Density-matrix conditions for m-divinylbenzene in the Pariser–Parr–Pople model

The molecule is C₁₀H₁₀, with the SMILES C=Cc1cccc(C=C)c1. Its 10 carbons, numbered in that order, have one π orbital each, and the 10 bonds are 1–2–…–9, 3–10 and 7–10. The Hamiltonian is H = −t Σ hᵢⱼ + U Σ nᵢ↑nᵢ↓ + Σ Vᵢⱼ(nᵢ − 1)(nⱼ − 1), where hᵢⱼ = Σσ (c†ᵢσ cⱼσ + h.c.) hops along a bond. Here t = 2.4 eV and U = 11.26 eV. The geometry is idealized as flat, with bonds of 1.4 Å, regular rings, radial bonds from the rings and 120° angles in the chains; 1–2–3–10 and 10–7–8–9 are trans. The last sum has each pair of atoms once. At r Å apart, Vᵢⱼ is Ohno's form U/√(1 + (Ur/14.4)²) rounded to 0.01 eV, which at the shortest distances gives 7.59 eV at 1.40 Å, 5.25 eV at 2.425 Å and 4.68 eV at 2.80 Å.

We bound E₀, the lowest energy of this finite lattice model with 10 π electrons and any spin, by minimizing ⟨H⟩ under conditions that every two-electron density matrix obeys. The dual solutions are verified in interval arithmetic.

Bounds are rounded outwards (lower ones down, upper ones up). Gaps, gains and their percentages come from the printed numbers.

The Hückel levels are ±5.332, ±3.883, ±2.976, ±1.743 and ±1.483 eV, so 10 free electrons close a shell below a gap of 2.966 eV. The best determinant found gives E₀ ≤ −20.737 eV and a Lanczos vector of spin 0 over 63,504 determinants gives E₀ ≤ −22.230 eV, a correlation energy of 1.493 eV.

Averaged over spin rotations and the symmetry (1↔9, 2↔8, 3↔7, 4↔6), the one- and two-electron density matrices have 1358 distinct entries, which fix ⟨H⟩ and are tied by ⟨Σnᵢ⟩ = 10 and ⟨c†c(Σnᵢ − 10)⟩ = 0. Condition D asks for ⟨A†A⟩ ≥ 0 for every combination A of products cc, which gives blocks of 55 singlet and 45 triplet pairs. Alone, it lets all 45 electron pairs take the ground state of two electrons with the one-body terms divided by 9, after the products of charges are expanded. That energy is at least −7.2203 eV for a singlet and −7.2198 eV for a triplet, so E₀ ≥ 218.16 + 45×(−7.2203) = −106.7535 eV. This puts 4.85 electrons in one orbital.

Q does the same for c†c†, and G for c†c less a constant, with 100 charge and 100 spin operators. T1 and T2 ask for ⟨A†A + AA†⟩ ≥ 0 with A made of ccc or of c†cc, in which three-electron terms cancel. Here their terms lie on at most two atoms or on one of the 12 connected triples. Symmetry splits the blocks further.

conditions | largest block | seconds | E₀ ≥ | gap/correlation energy
DQ | 31 | 1.8 | −65.341 | 2888%
DG | 52 | 7.6 | −22.510 | 19%
DQG | 52 | 8.7 | −22.463 | 16%
DQG + T1 | 58 | 12 | −22.427 | 13%
DQG + T2 terms within a bond | 52 | 8.9 | −22.463 | 16%
DQG + T2 terms on any two atoms | 144 | 14 | −22.420 | 13%
DQG + T1 + T2 | 180 | 22 | −22.359 | 8.6%

The optima found violate the missing conditions by these lowest eigenvalues, for A with a unit vector of coefficients over distinct products of spin orbitals.

optimum | Q (singlet, triplet) | G (charge, spin) | T1 (spin ½, 3/2) | T2 (spin ½, 3/2)
D | −3.6, −3.6 | −18, −19 | −3.6, −1.4 | −12, −12
DQ | imposed | −4.0, −3.0 | −0.50, −0.50 | −4.0, −1.9
DG | −0.031, −0.0070 | imposed | −0.014, −0.00082 | −0.015, −0.0065
DQG | imposed | imposed | −0.0033, −0.0013 | −0.0053, −0.0057
DQG + T1 | imposed | imposed | imposed | −0.0042, −0.0050

A most violated T2 operator at the DQG optimum has 0%, 72% and 28% of its weight on one, two and three atoms. Of the 0.104 eV that T1 and T2 gain together, T1 alone brings 35% and T2 within bonds 0%. Taking one block out of DQG lowers its unrounded bound (in eV) by 31.178 for G's charge block, 0.370 for G's spin block, 0.035 for D's singlets, 0.035 for Q's singlets, 0.008 for D's triplets and 0.008 for Q's triplets. Some of the uncertified optimal moments compare with the symmetry-averaged trial state's as follows.

moment | DQ | DQG | all five | trial state
⟨n₁↑n₁↓⟩ | 0.000 | 0.158 | 0.159 | 0.161
⟨n₂↑n₂↓⟩ | 0.000 | 0.175 | 0.178 | 0.179
⟨n₃↑n₃↓⟩ | 0.000 | 0.197 | 0.208 | 0.211
⟨n₄↑n₄↓⟩ | 0.000 | 0.187 | 0.195 | 0.199
⟨n₅↑n₅↓⟩ | 0.000 | 0.190 | 0.197 | 0.201
⟨h₁₂⟩ | 0.000 | 1.734 | 1.738 | 1.756
⟨h₂₃⟩ | 0.000 | 0.696 | 0.691 | 0.666
⟨h₃₄⟩ | 0.000 | 1.179 | 1.191 | 1.198
⟨h₃,₁₀⟩ | 0.000 | 1.203 | 1.211 | 1.220
⟨h₄₅⟩ | 0.000 | 1.275 | 1.280 | 1.287
⟨S₁·S₂⟩ | 0.000 | −0.447 | −0.445 | −0.449
⟨S₂·S₃⟩ | 0.000 | −0.094 | −0.077 | −0.066
⟨S₃·S₄⟩ | 0.000 | −0.206 | −0.198 | −0.196
⟨S₃·S₁₀⟩ | 0.000 | −0.216 | −0.207 | −0.203
natural occupation 4 | 1.000 | 1.906 | 1.904 | 1.915
natural occupation 5 | 1.000 | 1.899 | 1.898 | 1.909
natural occupation 6 | 1.000 | 0.101 | 0.103 | 0.090
natural occupation 7 | 1.000 | 0.094 | 0.095 | 0.085

As the electron number N varies, the first three rungs give these lower bounds.

N | best determinant | trial spin | E₀ ≤ | DQ | DG | DQG | last gap/correlation energy
8 | −19.178 | 1 | −19.986 | −43.233 | −20.732 | −20.521 | 66%
9 | −22.050 | 1/2 | −23.343 | −56.650 | −24.303 | −23.979 | 49%
10 | −20.737 | 0 | −22.230 | −65.341 | −22.510 | −22.463 | 16%
11 | −10.790 | 1/2 | −12.083 | −45.390 | −13.268 | −12.719 | 49%
12 | 3.342 | 1 | 2.534 | −20.713 | 1.341 | 1.999 | 66%